TM gap above band 1 of a hexagonal photonic crystal of round rods, with plane group p6mm

Light in the plane of an infinite crystal obeys −∇²E = (2πν)² εE, for the field perpendicular to the plane, where ν is 1 over the vacuum wavelength. The cell is spanned by two unit vectors 120° apart. With centres in fractional coordinates, ε = 6 in a disc of radius 0.2 centred at (0, 0); and ε = 1 elsewhere. Bound max ν₁(k) and min ν₂(k) over the Brillouin zone.

Bounds, including that on |k|, are rounded outwards (lower ones down, upper ones up). So are the percentages that bound gap/midgap, which come from the printed bounds on ν.

Wave vectors are listed in the reciprocal basis, so exp(2πi G·r) is periodic for integers G = (h, j), and |G|² = (4/3)[h² + hj + j²]. The discs fill f = π×0.2²/(√3/2) ≈ 0.1451 of the cell. So ε has mean 1.726 and Fourier coefficients 5 × f F S, where F = 2J₁(x)/x at x = 2π|G| × radius, and S is the mean of exp(−2πi G·r) over the centres. These are the first few, with each entry calculated from unrounded values:

G | G² | x | F | S | coefficient
(1, 0) | 4/3 | 1.45 | 0.759 | 1 | 0.551
(1, 1) | 4 | 2.51 | 0.393 | 1 | 0.285
(2, 0) | 16/3 | 2.90 | 0.258 | 1 | 0.187
(2, 1) | 28/3 | 3.84 | −0.002 | 1 | −0.001
(3, 0) | 12 | 4.35 | −0.087 | 1 | −0.063
(2, 2) | 16 | 5.03 | −0.131 | 1 | −0.095
(3, 1) | 52/3 | 5.23 | −0.132 | 1 | −0.096

Write [g] for a function's matrix in the kept plane waves. Ritz's method, with [ε], gives upper bounds. By Cauchy–Schwarz, multiplication by a positive g is at least the operator that is [1/g]⁻¹ on those waves and 0 on the rest. Apply that to g = c − ε, with a constant c > 6. The omitted waves then decouple and see ε = c. So replacing [ε] by c − [1/g]⁻¹ gives lower bounds, so long as each omitted wave has |k + G|² ≥ cν².

For example, at k = (1/2, 0) keep the two waves with |k + G|² = 1/3, the next having 1. The better standing wave puts 0.1451 + 0.1101 of its square in the discs, so ν₁² ≤ (1/3)/(0.2552×6 + 0.7448×1), or ν₁ ≤ 0.383. For ν = 0.321, c ≈ 9.705, and the replacement's larger eigenvalue is c − 1/(0.2552×0.26991 + 0.7448×0.11488) ≈ 3.230, at most |k|²/ν² ≈ 3.235. So ν₁ ≥ 0.321 there.

Symmetry and time reversal leave 1/12 of the zone, a triangle with corners Γ = (0, 0), M = (1/2, 0) and K = (1/3, 1/3). There |k| ≤ 0.667, so c = (least omitted |G| − 0.667)²/0.74², rounded down, serves up to ν = 0.74. Where a coarse search puts the edges:

waves | next G² | c | ν₁ at K | ν₂ at M | time
13 | 16/3 | 4.92 | ≤ 0.379, no lower bound | ≤ 0.525, no lower bound | 3 ms
43 | 52/3 | 22.3 | [0.3715, 0.3749] | [0.5152, 0.5189] | 6 ms
121 | 48 | 71.5 | [0.37414, 0.37467] | [0.51793, 0.51850] | 22 ms
349 | 388/3 | 209 | [0.374530, 0.374630] | [0.51832, 0.51844] | 0.2 s

With 349 waves, the symmetry points and corners have:

k | vacuum ν² | ν₁ | ν₂
Γ | 0, 4/3 (×6) | [0.000, 0.001] | [0.696, 0.697]
M | 1/3 (×2) | [0.353, 0.354] | [0.518, 0.519]
K | 4/9 (×3) | [0.374, 0.375] | [0.589, 0.590]

The quadratic form is convex in k. So on a triangle, the top Ritz value in the centre's lowest state is greatest at a corner, and bounds ν₁ from above. Five triangles give ν₁ ≤ 0.4055:

corners | its ν there
Γ, (1/4, 0), (1/6, 1/6) | 0.0240, 0.2161, 0.2491
(1/6, 1/6), (1/3, 1/12), (1/4, 1/4) | 0.2511, 0.3121, 0.3472
(1/4, 0), M, (1/6, 1/6) | 0.2211, 0.4008, 0.2480
(1/4, 1/4), (1/3, 1/12), K | 0.3429, 0.3249, 0.4055
(1/3, 1/12), M, K | 0.3334, 0.3614, 0.3995

For ν₂, take the lower-bound form, replace it by its tangent in k at the centre, and add a large penalty, of rank one, on its own lowest state there. The least eigenvalue is then at most ν₂², and concave in k, so it's least at a corner. Five triangles give ν₂ ≥ 0.4794:

corners | its ν there
Γ, (1/4, 0), (1/6, 1/6) | 0.6780, 0.6044, 0.5889
(1/6, 1/6), M, K | 0.5595, 0.4794, 0.5427
(1/4, 0), (1/3, 1/12), (1/6, 1/6) | 0.6053, 0.5473, 0.5953
(1/4, 0), (3/8, 0), (1/3, 1/12) | 0.6033, 0.5501, 0.5509
(3/8, 0), M, (1/3, 1/12) | 0.5488, 0.4970, 0.5501

Now bisect the worst cell repeatedly, each half keeping its parent's bound if that is better.

triangles | max ν₁ ≤ | min ν₂ ≥ | gap/midgap ≥ | time
1 + 1 | 0.4565 | 0.4529 | not proved | 0.1 s
5 + 5 | 0.4055 | 0.4794 | 16.7% | 0.5 s
20 + 20 | 0.3751 | 0.5180 | 32.0% | 2.2 s
80 + 80 | 0.3747 | 0.5183 | 32.1% | 9.8 s

So 0.3747 < ν < 0.5183 has no TM mode. Conversely ν₁ ≥ 0.374530 at K and ν₂ ≤ 0.51844 at M, which encloses both edges and limits the ratio to 32.3%. Before rounding, the cutoff's uncertainty in those two levels makes up nearly all of the enclosures' combined width. Those two Ritz states hold 86% and 30% of their electric energy where ε = 6.

TE modes fill this gap: band 1 runs from 0 at Γ to above 0.575 at K.

With 151 waves and other sizes:

radius | max ν₁ | min ν₂
0.17 | [0.404, 0.406] | [0.544, 0.545]
0.19 | [0.383, 0.385] | [0.527, 0.529]
0.21 | [0.365, 0.367] | [0.507, 0.509]
0.23 | [0.350, 0.351] | [0.485, 0.486]

Raising ε anywhere lowers every frequency, so 0.406 < ν < 0.485 stays free of TM modes even if each radius errs independently by up to 0.03.